Three lower bounds compared for a sextic-plus-octic potential in two dimensions

(a) A particle in two dimensions has H = −∇² + V with V = 2r⁸ + 4r⁶ (ħ²/2m = 1). E₀ is its lowest energy. Bound E₀ by a solvable potential, by a factorization and by Temple's inequality.
(b) As in (a), with V = 2r⁸ + 9r⁶.

Bounds are rounded outwards (lower ones down, upper ones up), and energy variances are rounded up. Gaps, percentages and ratios of misses come from the rounded numbers as printed.

(a) The ground state has no node, so work among radial states. Here ∇²ψ = ψ″ + ψ′/r, with weight r.

The harmonic potential V₀ = 4r² has levels eₙ = 2(4n + 2). Since
  V − V₀ + 11/8 = 2r⁸ + 4r⁶ − 4r² + 11/8 = (r² − 1/2)²(2r⁴ + 6r² + 11/2) ≥ 0
min–max gives E₀ ≥ 4 − 11/8 = 21/8.

For real W(r), integrating ‖ψ′ + Wψ‖² by parts gives H = A†A + U, with A = d/dr + W and U = V + div W − W², where div W = W′ + W/r (it is enough to treat ψ that vanish near r = 0). As A†A ≥ 0, E₀ ≥ inf U, and a number lies under U if the difference can be written with no negative term. With W = br⁴ + ar, U = (2 − b²)r⁸ + 4r⁶ − 2abr⁵ + 5br³ − a²r² + 2a, and inf U is largest near a = 2.17 and b = 1.41. For W = 11r⁴/8 + 35r/16,
  div W = 55r³/8 + 35/8 and W² = 121r⁸/64 + 385r⁵/64 + 1225r²/256
  U = 7r⁸/64 + 4r⁶ − 385r⁵/64 + 55r³/8 − 1225r²/256 + 35/8
  U − 23/6 = (r − 2/3)²[(r − 1)²(7r⁴/64 + 35r³/96 + 305r²/64 + 195r/32 + 39/32) + 4355r³/1728 + 18785r²/5184] + 65r³/2592 + 3271r²/186624 ≥ 0
so E₀ ≥ 23/6 > 3.83.

Let E₁ be the next level in this sector. The harmonic potential V₀ = 16r² has levels eₙ = 4(4n + 2). Since
  V − V₀ + 407/40 = 2r⁸ + 4r⁶ − 16r² + 407/40 = 2(r⁴ + r² − 7/4)² + 5(r² − 9/10)² ≥ 0
min–max gives E₁ ≥ 24 − 407/40 = 553/40 > 27/2. If E₁ ≥ ρ, then (H − E₀)(H − ρ) ≥ 0, so a state of mean energy η < ρ and variance σ² gives Temple's bounds η − σ²/(ρ − η) ≤ E₀ ≤ η.

For ψ = (1 + 2r²)φ with φ = e^(−3r²), (H − 4)ψ = (4r¹⁰ + 10r⁸ + 4r⁶ − 72r⁴ + 28r²)φ. Averaging over the normalized φ², ⟨rⁿ⁺²⟩/⟨rⁿ⟩ = (n + 2)/12, so ⟨r²⟩ = 1/6, ⟨r⁴⟩ = 1/18, ⟨r⁶⟩ = 1/36, ⟨r⁸⟩ = 1/54, ⟨r¹⁰⟩ = 5/324, ⟨r¹²⟩ = 5/324, ⟨r¹⁴⟩ = 35/1944, ⟨r¹⁶⟩ = 35/1458, ⟨r¹⁸⟩ = 35/972 and ⟨r²⁰⟩ = 175/2916. Then
  ‖ψ‖² = ⟨4r⁴ + 4r² + 1⟩ = 2/9 + 2/3 + 1 = 17/9
  (ψ, (H − 4)ψ) = ⟨8r¹² + 24r¹⁰ + 18r⁸ − 140r⁶ − 16r⁴ + 28r²⟩ = 10/81 + 10/27 + 1/3 − 35/9 − 8/9 + 14/3 = 58/81
  ‖(H − 4)ψ‖² = ⟨16r²⁰ + 80r¹⁸ + 132r¹⁶ − 496r¹⁴ − 1200r¹² − 16r¹⁰ + 5408r⁸ − 4032r⁶ + 784r⁴⟩ = 700/729 + 700/243 + 770/243 − 2170/243 − 500/27 − 20/81 + 2704/27 − 112 + 392/9 = 8032/729
so η = 4 + (58/81)/(17/9) = 670/153 and σ² = (8032/729)/(17/9) − (58/153)² < 5.69. Thus E₀ ≥ 670/153 − 5.69/(27/2 − 670/153) > 3.75.

So 3.83 ≤ E₀ ≤ 4.38, a gap of 13% of the zero-point energy. Numerically (uncertified) E₀ ≈ 4.080. On the same scale the lower bounds 2.62, 3.83 and 3.75 miss it by 36%, 6.1% and 8.1%, and the upper by 7.4%. Here the factorization comes 0.33/0.25 ≈ 1.3 times closer than Temple's inequality.

(b) The harmonic potential V₀ = 4r² has levels eₙ = 2(4n + 2). Since
  V − V₀ + 1 = 2r⁸ + 9r⁶ − 4r² + 1 = (r² − 1/3)²(2r⁴ + 31r²/3 + 119/72) + (361/72)(r² − 23/57)² ≥ 0
min–max gives E₀ ≥ 4 − 1 = 3.

With W = br³ + ar, U = 2r⁸ + (9 − b²)r⁶ − 2abr⁴ + (4b − a²)r² + 2a, and inf U is largest near a = 2.22 and b = 1.91. For W = 2r³ + 11r/5,
  div W = 8r² + 22/5 and W² = 4r⁶ + 44r⁴/5 + 121r²/25
  U = 2r⁸ + 5r⁶ − 44r⁴/5 + 79r²/25 + 22/5
  U − 22/5 = 2r⁸ + 5r⁶ − 44r⁴/5 + 79r²/25 = 2r⁴(r² − 1/2)² + 7r²(r² − 93/140)² + 199r²/2800 ≥ 0
so E₀ ≥ 22/5 = 4.4.

The harmonic potential V₀ = 16r² has levels eₙ = 4(4n + 2). Since
  V − V₀ + 23/3 = 2r⁸ + 9r⁶ − 16r² + 23/3 = r²(r² − 2/3)²(2r² + 35/3) + (44/3)(r² − 13/18)² + 4/243 ≥ 0
min–max gives E₁ ≥ 24 − 23/3 = 49/3.

For ψ = (1 + 2r²)φ with φ = e^(−3r²), (H − 5)ψ = (4r¹⁰ + 20r⁸ + 9r⁶ − 72r⁴ + 26r² − 1)φ. Averaging over the normalized φ², ⟨rⁿ⁺²⟩/⟨rⁿ⟩ = (n + 2)/12, so ⟨r²⟩ = 1/6, ⟨r⁴⟩ = 1/18, ⟨r⁶⟩ = 1/36, ⟨r⁸⟩ = 1/54, ⟨r¹⁰⟩ = 5/324, ⟨r¹²⟩ = 5/324, ⟨r¹⁴⟩ = 35/1944, ⟨r¹⁶⟩ = 35/1458, ⟨r¹⁸⟩ = 35/972 and ⟨r²⁰⟩ = 175/2916. Then
  ‖ψ‖² = ⟨4r⁴ + 4r² + 1⟩ = 2/9 + 2/3 + 1 = 17/9
  (ψ, (H − 5)ψ) = ⟨8r¹² + 44r¹⁰ + 38r⁸ − 135r⁶ − 20r⁴ + 24r² − 1⟩ = 10/81 + 55/81 + 19/27 − 15/4 − 10/9 + 4 − 1 = −115/324
  ‖(H − 5)ψ‖² = ⟨16r²⁰ + 160r¹⁸ + 472r¹⁶ − 216r¹⁴ − 2591r¹² − 264r¹⁰ + 5612r⁸ − 3762r⁶ + 820r⁴ − 52r² + 1⟩ = 700/729 + 1400/243 + 8260/729 − 35/9 − 12955/324 − 110/27 + 2806/27 − 209/2 + 410/9 − 26/3 + 1 = 21635/2916
so η = 5 + (−115/324)/(17/9) = 2945/612 and σ² = (21635/2916)/(17/9) − (115/612)² < 3.9. Thus E₀ ≥ 2945/612 − 3.9/(49/3 − 2945/612) > 4.47.

So 4.47 ≤ E₀ ≤ 4.82, a gap of 7.4% of the zero-point energy. Numerically (uncertified) E₀ ≈ 4.722. On the same scale the lower bounds 3.00, 4.40 and 4.47 miss it by 36%, 6.8% and 5.3%, and the upper by 2.1%. Here Temple's inequality comes 0.322/0.252 ≈ 1.3 times closer than the factorization.